Lowest energy at 4 flux quanta per cell in a hexagonal lattice with plane group p31m

A spinless charge in the infinite plane has H = (−i∇ − A)² + V, with

V = 0.1 C₁ − 0.05 C₂
C₁ = cos x + cos y + cos(x − y)
C₂ = sin(3x − 2y) + sin(3x − y) − sin(2x − 3y) − sin(2x + y) − sin(x − 3y) − sin(x + 2y)

The coordinates are the phases bᵢ·r of the cell's reciprocal basis, so ∇² = ∂x² + ∂x∂y + ∂y², with energies in units of ħ²b₁²/2m. Reciprocal vectors G = (h, j) have integer entries, and |G|² = h² + hj + j². Lengths are in units of 1/b₁. The field B = curl A is uniform, and B times the cell's area is 2π × 4. Bound the bottom E₀ of the spectrum.

Bounds are rounded outwards (lower ones down, upper ones up) unless marked ≈, and the factors exp(−X/2) and √(1 − exp(−X)) below are rounded up. Percentages come from the printed numbers.

The cell's area is 4π²/√0.75, so B ≈ 0.551328895, and without V the Landau levels are (2n + 1)B. Term by term V ≥ −(0.1×3 + 0.05×6) = −0.6, and subdividing the cell proves V ≥ v = −0.213. Hence E₀ ≥ B + v ≥ 0.3383. By the diamagnetic inequality, E₀ is also at least its value with no field, which plane waves put above −0.0145. To mix the two, let K = (−i∇ − A)² ≥ B and write H = 0.9K + (0.1K + V). The bracket is at least the bottom of −0.1∇² + V, which plane waves put above −0.0710. So E₀ ≥ 0.9B − 0.0710 ≥ 0.4251, better than either.

Let P project on the lowest Landau level. It turns a wave exp(iG·r) into exp(−X/2) times a unitary, with X = |G|²/2B. These are the waves of V and V²:

wave | G² | sum of coefficients' sizes ≤ | X | exp(−X/2) ≤
C₁ | 1 | 3 | 0.907 | 0.636
C₂ | 7 | 6 | 6.35 | 0.042
C₃ = cos(2x − y) + cos(x − 2y) + cos(x + y) | 3 | 3 | 2.72 | 0.257
C₄ = sin(2x − y) − sin(x − 2y) − sin(x + y) | 3 | 3 | 2.72 | 0.257
C₅ = cos 2x + cos 2y + cos(2x − 2y) | 4 | 3 | 3.628 | 0.164
C₆ = cos(3x − 2y) + cos(3x − y) + cos(2x − 3y) + cos(2x + y) + cos(x − 3y) + cos(x + 2y) | 7 | 6 | 6.35 | 0.042
C₇ = cos(4x − 2y) + cos(2x − 4y) + cos(2x + 2y) | 12 | 3 | 10.9 | 0.005
C₈ = sin(4x − 2y) − sin(2x − 4y) − sin(2x + 2y) | 12 | 3 | 10.9 | 0.005
C₉ = sin(4x − 3y) + sin(4x − y) − sin(3x − 4y) − sin(3x + y) − sin(x − 4y) − sin(x + 3y) | 13 | 6 | 11.8 | 0.003
C₁₀ = cos 4x + cos 4y + cos(4x − 4y) | 16 | 3 | 14.5 | 0.001
C₁₁ = cos(5x − 4y) + cos(5x − y) + cos(4x − 5y) + cos(4x + y) + cos(x − 5y) + cos(x + 4y) | 21 | 6 | 19.0 | 0.001
C₁₂ = cos 5x + cos 5y + cos(5x − 5y) | 25 | 3 | 22.7 | 0.001
C₁₃ = cos(6x − 3y) + cos(3x − 6y) + cos(3x + 3y) | 27 | 3 | 24.5 | 0.001
C₁₄ = cos(6x − 4y) + cos(6x − 2y) + cos(4x − 6y) + cos(4x + 2y) + cos(2x − 6y) + cos(2x + 4y) | 28 | 6 | 25.4 | 0.001

So ‖PVP‖ ≤ 0.3×0.636 + 0.3×0.042 = 0.2034. Each wave leaks out of the level with amplitude √(1 − exp(−X)), so the squared coupling to higher levels is at most (0.3×0.773 + 0.3×1)² ≤ 0.2830. It's also at most ‖PV²P‖, and
V² = 0.0225 + 0.0125 C₁ − 0.005 C₂ + 0.0075 C₃ − 0.01 C₄ + 0.005 C₅ − 0.0025 C₆ − 0.0025 C₇ − 0.01 C₈ − 0.005 C₉ + 0.0025 C₁₀ + 0.0025 C₁₁ + 0.0025 C₁₂ − 0.0025 C₁₃ − 0.00125 C₁₄
makes that at most 0.0225 + 0.0375×0.636 + 0.03×0.042 + 0.0225×0.257 + 0.03×0.257 + 0.015×0.164 + 0.015×0.042 + 0.0075×0.005 + 0.03×0.005 + 0.03×0.003 + 0.0075×0.001 + 0.015×0.001 + 0.0075×0.001 + 0.0075×0.001 + 0.0075×0.001 ≤ 0.0646. The two blocks of H are at least B − 0.2034 ≥ 0.34792 and 3B + v ≥ 1.44098. The 2×2 matrix with that diagonal and squared coupling 0.0646 gives E₀ ≥ 0.2917, which is no improvement. From above, the level's Gaussian state damps each wave by exp(−X). Centred at (2/3, 4/3)π, where C₁ ≈ −1.50 and C₂ ≈ 0, it gives E₀ ≤ 0.4908.

The unitaries for (1, 0) and (0, 1) commute up to exp(±2πi × 1/4), so they reduce to 4×4 clock and shift matrices, times phases exp(iθ₁) and exp(iθ₂). Now let P keep N levels. At each θ, Ritz's method gives an upper bound. Any E < (2N + 1)B + v is a lower one if no eigenvalue falls below it on subtracting [PV²P − (PVP)²]/[(2N + 1)B + v − E] (Schur). The best state's energy is stationary in θ, so a grid of half-spacing δ misses it by at most ½Σ|V(G)|(|h| + |j|)²δ² ≈ 2.80δ², an allowance that the lower bounds include.

N | (2N + 1)B + v | E₀ ≥ | E₀ ≤ | width/(B − E₀) | allowance for θ | time
1 | 1.44 | 0.4529 | 0.4609 | 8.7% | 6.6×10⁻⁵ | 1.8 s
2 | 2.54 | 0.4571 | 0.4608 | 4.0% | 6.6×10⁻⁵ | 1.6 s
4 | 4.75 | 0.45876 | 0.45976 | 1.1% | 7.3×10⁻⁶ | 2.5 s
8 | 9.16 | 0.45909 | 0.45927 | 0.20% | 7.3×10⁻⁶ | 4.7 s
20 | 22.39 | 0.4591433 | 0.4591507 | 0.0080% | 7.3×10⁻⁶ | 15 s

So 0.4591433 ≤ E₀ ≤ 0.4591507, and the lattice lowers the energy by between 0.0921781 and 0.0921856. The lowest level's upper bound alone finds 98% of the proved 0.0921781. At other fields:

flux quanta | B | E₀ | B − E₀
0 | 0 | [−0.0145, −0.0144] | [0.0144, 0.0145]
2 | 0.27566 | [0.2026, 0.2029] | [0.0727, 0.0731]
4 | 0.551328895 | [0.4591433, 0.4591507] | [0.0921781, 0.0921856]
8 | 1.10266 | [0.9863, 0.9865] | [0.1161, 0.1164]